Raising a lower bound with many small moment matrices: one Si–O σ bond and one lone pair of the molecule COO[SiH3] with its O3–Si bond stretched to 3.10 Å

The molecule CH₆O₂Si (SMILES COO[SiH3], with its heavy atoms numbered from the left), with its O3–Si bond stretched from 1.65 to 3.10 Å. We keep 4 electrons in 3 atom-centred combinations of RHF/6-31G orbitals, and freeze the other 38. They are 1 = p(O3→Si), 2 = p(Si→O3), 3 = p(O3).

Let a_p and b_p remove an up and a down electron from orbital p, and E_pq = a_p†a_q + b_p†b_q. Then H = Σ h_pq E_pq + ½ Σ (pq|rs) (E_pq E_rs − δ_qr E_ps) is defined by these rounded integrals, with h_pq = h_qp and (pq|rs) = (qp|rs) = (rs|pq). Any others are set to zero. That can drop small repulsion integrals. With that and the rounding, this H is only a model of the active space. Energies are in millihartree.
h11 = −2350, h22 = −902, h33 = −2361, h12 = −66, h13 = −4, h23 = 2
(11|11) = 761, (11|22) = 219, (11|33) = 688, (22|22) = 369, (22|33) = 200, (33|33) = 781
(12|12) = 4, (13|13) = 42
(11|12) = −2, (33|12) = −4

E₀ is the lowest energy of this finite-basis H for 4 electrons with total spin 0. ⟨H⟩ is linear in the moments γ_pq = ⟨E_pq⟩ and Γ(pq|rs) = ⟨E_pq E_rs⟩ − δ_qr γ_ps, the spin-free one- and two-electron reduced density matrices (RDMs). As H is real, we can take the state to be real, with γ_pq = γ_qp and Γ(pq|rs) = Γ(rs|pq) = Γ(qp|sr). Minimizing ⟨H⟩ over all values of the moments that meet a chosen set of necessary conditions is a semidefinite program, and gives a lower bound (the variational 2-RDM method, or bootstrap).

Our operators are the excitations E_pq, the triplet excitations M_pq = √6 b_p†a_q, the singlet pairs S_pq = b_q a_p + b_p a_q, the triplet pairs T_pq = √6 a_q a_p, the hole pairs S† and T†, and c_p = √2 a_p and c†. The square roots only clear fractions. Averaging a state over all directions of its spin leaves γ and Γ unchanged, so we always do so, for trial states too. Then γ and Γ determine the averages of our operators' products. Normal ordering gives
⟨E_pq†E_rs⟩ = δ_pr γ_qs + Γ(qp|rs)
⟨M_pq†M_rs⟩ = 3δ_pr γ_qs − Γ(qp|rs) − 2Γ(qs|rp)
⟨S_pq†S_rs⟩ = Γ(pr|qs) + Γ(ps|qr)
⟨T_pq†T_rs⟩ = Γ(pr|qs) − Γ(ps|qr)
For holes, add 2δ_pq w_rs + 2δ_rs w_pq − δ_ps w_rq − δ_rq w_ps to each Γ(pq|rs), where w = δ − γ.

The N-representability conditions that we impose are:
- Sum rules, two for the number of electrons and one for the total spin: R = Σ γ_pp − 4, R_pq = Σ_r Γ(pq|rr) − 3γ_pq and V_pq = Σ_r Γ(pr|rq) are zero.
- Box bounds: 0 ≤ γ_pp ≤ 2, 0 ≤ Γ(pp|qq) ≤ 4, and any other γ is within ±1 and Γ within ±2.
- ⟨A†A⟩ ≥ 0 for each single operator A above.
- The square O†O has ⟨O†O⟩ ≥ 0 for every real combination O of the operators in a chosen basis, so that their moment matrix ⟨A†B⟩ is positive semidefinite. It has a block for each type of operator, and the constant 1 counts as type E. Complete blocks give the P (S, T), Q (S†, T†) and G (E, M) conditions. With only two holes, Q alone would already be exact.

This H is small enough to diagonalize, so we do that first. To make a trial state, we take the main kets of the exact lowest state, and optimize and round their amplitudes. This trial state, which we don't normalize, gives an upper bound. In its kets, pq creates the singlet pair a_p†b_q† + a_q†b_p†, and pp creates a_p†b_p†.
ψ = 100|11 33⟩ + 85|12 33⟩ + 16|22 33⟩ − 6|11 23⟩ + |13 22⟩
Its energy is U ≈ −5340.075. The orbitals hold 1.40, 0.61 and 2.00 electrons, each rounded separately. By the gap we mean U minus the lower bound, and by a gain or loss a rise or fall of the lower bound. We also solve with complete blocks beforehand, and use that bound and E₀ to judge our progress and decide when to stop.

We start with an empty basis. The bound is then −5496.0.

Small matrices are cheaper than large ones, so instead of enlarging that basis we now choose small sets of operators of one type, and require each set's own moment matrix to be positive semidefinite. Sets may overlap. A step can start a new set, extend one, or merge two, and its cost is the number of new entries below the diagonal. At each step we look for moves that would rule out the current minimizer, and shortlist them by cheap estimates that use ψ. We try each candidate by solving again, and keep the one that gains most for its cost. Those that we show or work through are picked afterwards: the best of each sort of move, and a random sample of the others. Choices are made before rounding, and ties or very near ties are broken arbitrarily. Gains, losses and computed bounds follow from the rounded gaps, so a very small gain or loss shows as zero. Moments, matrix entries, weights and other diagnostics are each rounded from unrounded values, so they can disagree in the last digits, or show as zero when small. Numbers are computed in floating point unless they are called proved. Proved bounds are rounded outwards, and the windows between them come from the printed numbers. By the minimizer we mean the optimal moments, taken near their analytic centre if they aren't unique.

The dual solution is a certificate: it writes ⟨H⟩ as the bound plus nonnegative terms, such as weighted squares. A term's slack is its value in ψ, so the slacks add up to the gap and show where the bound, or ψ, falls short. In a tight certificate, an operator's square can therefore have a large weight only if the operator nearly annihilates ψ. A certificate's split into squares isn't unique, so squares that we quote in different places can come from different splits.

Step 1. The gap is 155.9. We try 18 candidates, and show 7.
Terms with most slack, taking at most one from each block: 42(2 + Γ(13|13)) has 84; 132(1 − γ12) has 27.
The off-diagonal moments that lower the minimizer's energy most, relative to ψ, are Γ(13|13) = −2 (0.00 in ψ; coefficient 42 in ⟨H⟩, counting every term with this moment), γ12 = 1 (0.80 in ψ; coefficient −132 in ⟨H⟩) and Γ(12|12) = −2 (0.13 in ψ; coefficient 4 in ⟨H⟩).
candidate | a violated O | ⟨O†O⟩ | in ψ | cost | gain
start {1, E31} | E31 − 0.6 | −0.84 | 0.31 | 1 | 2.0
start {E11, E12, E21} | E11 − 0.9 E12 − 0.7 E21 | −7.1 | 0.67 | 3 | 9.5
start {S11, S12} | S11 − 0.8 S12 | −5.1 | 0.18 | 1 | 5.5
start {S11†, S12†} | S11† − 0.6 S12† | −1.7 | 0.72 | 1 | 4.0
start {S11†, S22†} | S11† + S22† | −8.0 | 2.2 | 1 | 8.0
start {S11†, S33†} | S11† + S33† | −8.0 | 0.04 | 1 | 84.0
start {S12†, S22†} | S22† + 0.8 S12† | −5.1 | 0.17 | 1 | 7.6
We start {S11†, S33†}.

Step 2. The gap is 71.9. We try 19 candidates, and show 8.
Terms with most slack: 132(1 − γ12) has 27; the square of S22† with weight 5.8 has 9.
candidate | a violated O | ⟨O†O⟩ | in ψ | cost | gain
add S22† to {S11†, S33†} | S11† + S22† | −8.0 | 2.2 | 2 | 8.0
start {E11, E12, E21} | E11 − 0.9 E12 − 0.7 E21 | −7.1 | 0.67 | 3 | 9.5
start {M12, M21} | M12 − M21 | −12 | 3.3 | 1 | 8.0
start {M12, M22} | M12 − 0.6 M22 | −2.5 | 1.1 | 1 | 4.0
start {M12, M32} | M12 + M32 | −3.3 | 0.05 | 1 | 0.0
start {S11, S22} | S11 + S22 | −8.0 | 2.2 | 1 | 8.0
start {S12, S22} | S22 + 0.6 S12 | −1.7 | 0.73 | 1 | 4.0
start {S11†, S22†} | S11† + S22† | −8.0 | 2.2 | 1 | 8.0
We start {M12, M21}.

Step 3. The gap is 63.9. We try 19 candidates, and show 6.
The minimizer has γ13 = 1 (0.04 in ψ; coefficient −8 in ⟨H⟩), γ11 = 1 (1.40 in ψ) and Γ(13|31) = −1. For O = E31 − 0.6,
⟨O†O⟩ = [γ11 + Γ(13|31)] + 0.36 − 1.2γ13 = 0.00 + 0.36 − 1.20 = −0.84, against 0.31 in ψ.
candidate | a violated O | ⟨O†O⟩ | in ψ | cost | gain
add M11 to {M12, M21} | M21 + 0.8 M11 | −7.7 | 0.25 | 2 | 48.8
add M22 to {M12, M21} | M21 − 0.8 M22 | −7.7 | 0.26 | 2 | 6.0
start {1, E31} | E31 − 0.6 | −0.84 | 0.31 | 1 | 2.0
start {E11, E12, E22} | E11 − 0.9 E12 − 0.6 E22 | −4.7 | 0.14 | 3 | 7.2
start {S11†, S12†} | S11† − 0.6 S12† | −1.7 | 0.72 | 1 | 4.0
start {S12†, S22†} | S22† + 0.8 S12† | −5.1 | 0.17 | 1 | 7.6
We add M11 to {M12, M21}.

Step 4. The gap is 15.06. We try 21 candidates, and show 6.
Slack in each block or other part of the certificate, leaving out any that rounds to zero: box bounds 14.7, single operators 0.2, M 0.2.
Terms with most slack: 8.0(1 − γ13) has 7.7; 4.0(1 + γ23) has 3.8.
candidate | a violated O | ⟨O†O⟩ | in ψ | cost | gain
add M33 to {M11, M12, M21} | M12 + M33 | −2.5 | 0.07 | 3 | 3.30
start {1, E32} | E32 + 0.6 | −0.84 | 0.30 | 1 | 3.77
start {M13, M23} | M13 + 0.7 M23 | −1.2 | 0.51 | 1 | 2.31
start {S13, S23} | S23 − 0.8 S13 | −1.1 | 0.23 | 1 | 2.81
start {T12, T23} | T12 + 0.7 T23 | −3.3 | 0.72 | 1 | 7.72
start {c1, c2, c3} | c2 − 0.7 c1 + 0.7 c3 | −1.2 | 1.0 | 3 | 4.42
We start {T12, T23}.

Step 5. The gap is 7.34. We try 20 candidates, and show 4.
candidate | a violated O | ⟨O†O⟩ | in ψ | cost | gain
add T13 to {T12, T23} | T12 + 0.5 T13 | −1.9 | 0.89 | 2 | 3.50
start {T12, T13} | T12 + 0.5 T13 | −1.9 | 0.89 | 1 | 3.44
start {c1, c2, c3} | c2 − 0.5 c1 + 0.5 c3 | −0.36 | 0.58 | 3 | 1.79
start {c1†, c2†, c3†} | c3† − 0.6 c2† − 0.4 c1† | −0.92 | 0.19 | 3 | 3.50
We start {T12, T13}.

Step 6. The gap is 3.90. We try 18 candidates, and show 5.
Terms with most slack: 8.0(2 − Γ(12|33)) has 3.3.
The minimizer has Γ(12|22) = −0.34 (0.11 in ψ; coefficient 0 in ⟨H⟩), γ11 = 1.40, γ12 = 0.78, γ22 = 0.62, Γ(11|22) = 0.63, Γ(12|21) = 0.56 and Γ(22|22) = 0.02. For O = S12† + 0.9 S22†,
⟨O†O⟩ = [2 − γ11 − γ22 + Γ(11|22) + Γ(12|21)] + 0.81[4 − 4γ22 + 2Γ(22|22)] + 1.8[2Γ(12|22) − 2γ12] = 1.17 + 1.26 − 4.03 = −1.60, against less than 0.01 in ψ.
candidate | a violated O | ⟨O†O⟩ | in ψ | cost | gain
add M22 to {M11, M12, M21} | M22 − 0.9 M21 | −2.3 | 0.02 | 3 | 3.43
add M33 to {M11, M12, M21} | M12 + M33 | −2.5 | 0.07 | 3 | 3.43
start {M21, M22} | M22 − 0.9 M21 | −2.3 | 0.02 | 1 | 3.34
start {S11†, S22†} | S11† − 0.15 S22† | −0.0010 | 0.00016 | 1 | 0.14
start {S12†, S22†} | S12† + 0.9 S22† | −1.6 | <0.01 | 1 | 3.48
We start {S12†, S22†}.

Step 7. The gap is 0.420. We try 21 candidates, and show 8.
Slack by part: single operators 0.019, M 0.146, S† 0.024, T 0.231.
Terms with most slack: the square of T12 + 0.1 T13 with weight 6.6 has 0.12; the square of M11 + 0.89 M21 + 0.25 M12 with weight 25 has 0.12.
Off the diagonal, the energy is lowered most by γ13 = 0.09 (0.04 in ψ; coefficient −8 in ⟨H⟩), γ23 = −0.14 (−0.06 in ψ; coefficient 4 in ⟨H⟩), Γ(12|21) = 0.565 (0.580 in ψ; coefficient 4 in ⟨H⟩) and Γ(13|13) = −0.0012 (0.0000 in ψ; coefficient 42 in ⟨H⟩).
The minimizer has Γ(11|22) = 0.607 (0.589 in ψ). For A = M12 and B = M22,
⟨A†A⟩ = 3γ22 − 2Γ(11|22) − Γ(12|21) = 0.0616
⟨A†B⟩ = −3Γ(12|22) = −0.345, ⟨B†B⟩ = 3γ22 − 3Γ(22|22) = 1.78
So O = A + 0.2B has ⟨O†O⟩ = −0.0052, against 0.00025 in ψ.
candidate | a violated O | ⟨O†O⟩ | in ψ | cost | gain
merge {T12, T23} and {T12, T13} | T12 + 0.1 T23 + 0.05 T13 | −0.0027 | 0.019 | 1 | 0.042
add M22 to {M11, M12, M21} | M12 + 0.2 M22 | −0.0052 | 0.00025 | 3 | 0.328
add M32 to {M11, M12, M21} | M32 + 0.9 M12 | −0.35 | 0.044 | 3 | 0.000
add T13 to {T12, T23} | T12 + 0.1 T23 + 0.05 T13 | −0.0027 | 0.019 | 2 | 0.042
add T23 to {T12, T13} | T12 + 0.1 T23 + 0.05 T13 | −0.0027 | 0.019 | 2 | 0.042
start {M12, M22} | M12 + 0.2 M22 | −0.0052 | 0.00025 | 1 | 0.327
start {S12, S22} | S22 − 0.2 S12 | −0.0040 | 0.00022 | 1 | 0.213
start {c1†, c2†, c3†} | c3† + 0.1 c1† − 0.05 c2† | −0.00090 | 0.0065 | 3 | 0.042
We start {M12, M22}.

We stop here, because the gap meets our target of 0.280. We did try 22 more candidates, which would have gained up to 0.021, but we leave them out. We end with 6 sets and 8 entries, for which the bound is −5340.168 and the gap is 0.093:
set | loss if removed
M11, M12, M21 | 10.15
M12, M22 | 0.327
S11†, S33† | 84.0
S12†, S22† | 2.240
T12, T23 | 7.74
T12, T13 | 3.78
Merging all the sets of each type would take 15 entries and leave a gap of 0.071.

Completing every block, which gives all of P, Q and G, would leave a gap of 0.023. Adding the T1 and T2 conditions as well, ⟨O†O + OO†⟩ ≥ 0 for every cubic O, would leave 0.023.

For a proof in whole numbers, we take the conditions that we chose, and leave out operators or split blocks wherever that loses little. We then search for whole numbers near their sum-of-squares certificate for 100⟨H⟩, by lattice reduction and simulated annealing, having found nothing good enough for 10⟨H⟩, 20⟨H⟩ or 40⟨H⟩. Each Gram matrix Z below is given by its lower triangle. It is positive semidefinite, since in Gaussian elimination every pivot is positive, and so Σ Z_AB ⟨A†B⟩ ≥ 0.

M12: 1178
M11: −289 316
M21: −67 223 178
Pivots: 1178, 245, 0.10

M12: 11496
M22: 2176 412
Pivots: 11496, 0.12

S33†: 16438
S11†: 1050 77
Pivots: 16438, 10

S12†: 4093
S22†: 3463 2930
Pivots: 4093, 0.03

T12: 1770
T23: 133 10
Pivots: 1770, 0.006

T12: 1166
T13: 67 4
Pivots: 1166, 0.15

Single squares, with |O|² = O†O: 13991|S13†|²
Sum rules: −105005 R + 37695 R11 − 796 R12 + 266 R13 + 2880 R22 − 134 R23 + 17110 R33 + 1149 V11 − 266 V13 + 10946 V22 + 134 V23 − 10936 V33
Subtract the averages of all these from 100⟨H⟩. For example, these coefficients of 100⟨H⟩ split as follows:
γ12: −13200 = −1734 (M) − 13852 (S†) + 2388 (sum rules) − 2 (remainder)
γ13: −800 = −798 (sum rules) − 2 (remainder)
γ23: 400 = 402 (sum rules) − 2 (remainder)
γ33: −236100 = −13991 (single squares) − 65752 (S†) − 156335 (sum rules) − 22 (remainder)
Γ(11|12): −400 = 396 (M) − 796 (sum rules)
Γ(12|12): 400 = 402 (M) − 2 (remainder)
Γ(12|21): 400 = −12852 (M) + 4093 (S†) − 2936 (T) + 12095 (sum rules)
Γ(12|33): −800 = −796 (sum rules) − 4 (remainder)
Γ(13|13): 4200 = 4200 (S†)
Γ(13|31): 4200 = 13991 (single squares) − 4 (T) − 9787 (sum rules)
The remainder is −533968 − 2γ12 − 2γ13 − 2γ23 − 22γ33 − 2Γ(12|12) − 4Γ(12|33), which by the box bounds is at least −534030.
So E₀ ≥ −534030/100. The computed bound was −5340.168, so this shorter proof gives up 0.132.

With the trial state, we have proved −5340.300 ≤ E₀ ≤ −5340.074, a window of 0.226. Our earlier diagonalization gave E₀ ≈ −5340.098, so the lower bound is off by 0.202 and the upper by 0.024.